Lower bounds from smaller clusters, for charges (−1, −1, +1, +2, −2) of masses (5, 5, 3, 1.5, 1)

Five point charges move in continuous three-dimensional space, with H = Σ pᵢ²/2mᵢ + Σᵢ<ⱼ qᵢqⱼ/rᵢⱼ and ħ = 1. Particles 1 to 5 have charges −1, −1, +1, +2, −2 and masses 5, 5, 3, 1.5, 1. E is the bottom of the spectrum, at zero total momentum, with identical particles symmetric in space. Labels such as 13 name groups of particles. Bound E by splitting H.

Bounds are rounded outwards (lower ones down, upper ones up), with each ν in the sums over pairs rounded down. Gaps, and percentages of them, come from the printed numbers.

If H is split into pieces, E is at least the sum of their ground energies. An attraction −g/r with kinetic energy νk²/2, where the momentum k is conjugate to the separation, has the ground energy −g²/(2ν). An isolated pair has ν = 1/mᵢ + 1/mⱼ:
attracting pairs | g | ν | energy alone
13, 23 | 1 | 8/15 | −0.9375
14, 24 | 2 | 13/15 | −30/13
35 | 2 | 4/3 | −1.5
45 | 4 | 5/3 | −4.8

Drop the repulsions (12, 15, 25, 34) and divide each particle's kinetic energy equally among its attractions. Rounded down, the pairs get ν₁₃ = ν₂₃ = 0.2111; ν₁₄ = ν₂₄ = 0.3222; ν₃₅ = 11/18; ν₄₅ = 13/18, so E ≥ −½[2 × 1/0.2111 + 2 × 4/0.3222 + 4/(11/18) + 16/(13/18)] ≥ −31.502. Better, particle 1 gives 0.43 to 13 and 0.57 to 14; 2 gives 0.43 to 23 and 0.57 to 24; 3 gives 0.34 to 13, 0.35 to 23 and 0.31 to 35; 4 gives 0.43 to 14, 0.43 to 24 and 0.14 to 45; 5 gives 0.3 to 35 and 0.7 to 45. Then ν₁₃ = 0.1993; ν₁₄ = ν₂₄ = 0.4006; ν₂₃ = 0.2026; ν₃₅ = 0.4033; ν₄₅ = 0.7933, and E ≥ −½[1/0.1993 + 2 × 4/0.4006 + 1/0.2026 + 4/0.4033 + 16/0.7933] ≥ −30.006.

At zero total momentum p₁ can be eliminated, and any combination Σcₙpₙ with cⱼ − cᵢ = 1 (and c₁ = 0) is conjugate to the separation of i and j. A semidefinite program picks
k₁₃ = 0.481p₂ + p₃ + 0.373p₄ + 0.502p₅, ν₁₃ = 0.28
k₁₄ = 0.494p₂ + 0.383p₃ + p₄ + 0.594p₅, ν₁₄ = 0.552
k₂₃ = −0.481p₂ + 0.519p₃ − 0.108p₄ + 0.021p₅, ν₂₃ = 0.28
k₂₄ = −0.494p₂ − 0.111p₃ + 0.506p₄ + 0.099p₅, ν₂₄ = 0.552
k₃₅ = −0.335p₃ + 0.137p₄ + 0.665p₅, ν₃₅ = 0.683
k₄₅ = 0.099p₃ − 0.302p₄ + 0.698p₅, ν₄₅ = 1.283
To three decimals, Σνk² is 0.399p₂² + 0.532p₃² + 0.865p₄² + 1.198p₅² + 0.399p₂·p₃ + 0.399p₂·p₄ + 0.4p₂·p₅ + 0.399p₃·p₄ + 0.399p₃·p₅ + 0.398p₄·p₅, and twice the kinetic energy is 0.4p₂² + 0.533p₃² + 0.867p₄² + 1.2p₅² + 0.4p₂·p₃ + 0.4p₂·p₄ + 0.4p₂·p₅ + 0.4p₃·p₄ + 0.4p₃·p₅ + 0.4p₄·p₅. Unrounded, the latter minus the former is positive semidefinite. So E ≥ −½[2 × 1/0.28 + 2 × 4/0.552 + 4/0.683 + 16/1.283] ≥ −19.982.

A triple can also keep part of a repulsion. Each takes a positive part of the kinetic form, which fixes its three ν (rounded here, with their shares of the isolated values; the rest of each is spent in triples that lack that pair). Its energy is at least inf (hφ)/φ for its Hamiltonian h and any φ > 0 (Barta). Here log φ is a polynomial of 255 terms in compactified distances, and Bernstein expansions verify the infimum. With optimized shares:
134 (and likewise 234): potential −0.26/r₁₃ − 0.26/r₁₄ + 0.31/r₃₄, with ν₁₃ = 0.1008 (19%), ν₁₄ = 0.1008 (12%), ν₃₄ = 0.0031 (0.31%). Its pair 13 alone would have −0.3353, and the triple is above −0.3378.
123: potential −0.43/r₁₃ − 0.43/r₂₃ + 0.51/r₁₂, with ν₁₃ = 0.1773 (33%), ν₂₃ = 0.1773 (33%), ν₁₂ = 0.0050 (1.3%). Its pair 13 alone would have −0.5214, and the triple is above −0.5275.
135 (and likewise 235): potential −0.31/r₁₃ − 0.36/r₃₅ + 0.4/r₁₅, with ν₁₃ = 0.1270 (24%), ν₃₅ = 0.1713 (13%), ν₁₅ = 0.0099 (0.83%). Its pair 35 alone would have −0.3783, and the triple is above −0.3815.
124: potential −0.4/r₁₄ − 0.4/r₂₄ + 0.49/r₁₂, with ν₁₄ = 0.1547 (18%), ν₂₄ = 0.1547 (18%), ν₁₂ < 0.0001. Its pair 14 alone would have −0.5171, and the triple is above −0.5256.
145 (and likewise 245): potential −1.34/r₁₄ − 1.46/r₄₅ + 1.6/r₁₅, with ν₁₄ = 0.4655 (54%), ν₄₅ = 0.5526 (33%), ν₁₅ = 0.1091 (9.1%). Its pair 45 alone would have −1.929, and the triple is above −1.9483.
345: potential −1.28/r₃₅ − 1.08/r₄₅ + 1.38/r₃₄, with ν₃₅ = 0.6915 (52%), ν₄₅ = 0.5215 (31%), ν₃₄ = 0.0185 (1.9%). Its pair 35 alone would have −1.185, and the triple is above −1.1922.
So E ≥ −2 × 0.3378 − 0.5275 − 2 × 0.3815 − 0.5256 − 2 × 1.9483 − 1.1922 ≥ −7.581.

From above, 300 correlated Gaussians give E ≤ −5.907, in ball arithmetic. Relative to that energy:
pieces | E ≥ | gap | seconds
pairs, equal shares | −31.502 | 433% | –
pairs, tuned shares | −30.006 | 408% | –
pairs, mixed momenta | −19.982 | 238% | 0.02
triples | −7.581 | 28% | 110
Thus −7.581 ≤ E ≤ −5.907, from the row for triples. Triples close 88% of the gap that pairs leave.

The rest is uncertified. The triples' own trial energies add up to −7.512, so up to about 4.1% of their gap comes from bounding them, and the rest from the splitting. With the repulsions dropped, the best triples would give about −19.3. In the Gaussian state the repulsion is 0.851 (12), 3.40 (15, 25) and 1.78 (34), or 43% of the pairs' gap of 14.075. Each triple's mean in that state exceeds its bound. The last column is the loss, relative to |E|, of the best splitting without that triple and its copies.
triple | mean | excess, over all copies | loss without it
134 (×2) | −0.2282 | 0.2192 | 9.0%
123 | −0.4135 | 0.1140 | 6.9%
135 (×2) | −0.2154 | 0.3322 | 6.8%
124 | −0.3032 | 0.2224 | 8.4%
145 (×2) | −1.6792 | 0.5382 | 54%
345 | −0.9451 | 0.2471 | 26%

The relaxations' optimal ⟨1/r⟩, beside the Gaussian state's:
pairs | coupling | pairs' optimum | triples' optimum | Gaussians
12 | +1 | dropped | 0.78 | 0.851
13, 23 | −1 | 3.57 | 1.7 | 1.38
14, 24 | −2 | 3.62 | 1.8 | 1.16
15, 25 | +2 | dropped | 0.54 | 0.850
34 | +2 | dropped | 0.73 | 0.892
35 | −2 | 2.93 | 1.3 | 0.958
45 | −4 | 3.12 | 1.6 | 2.13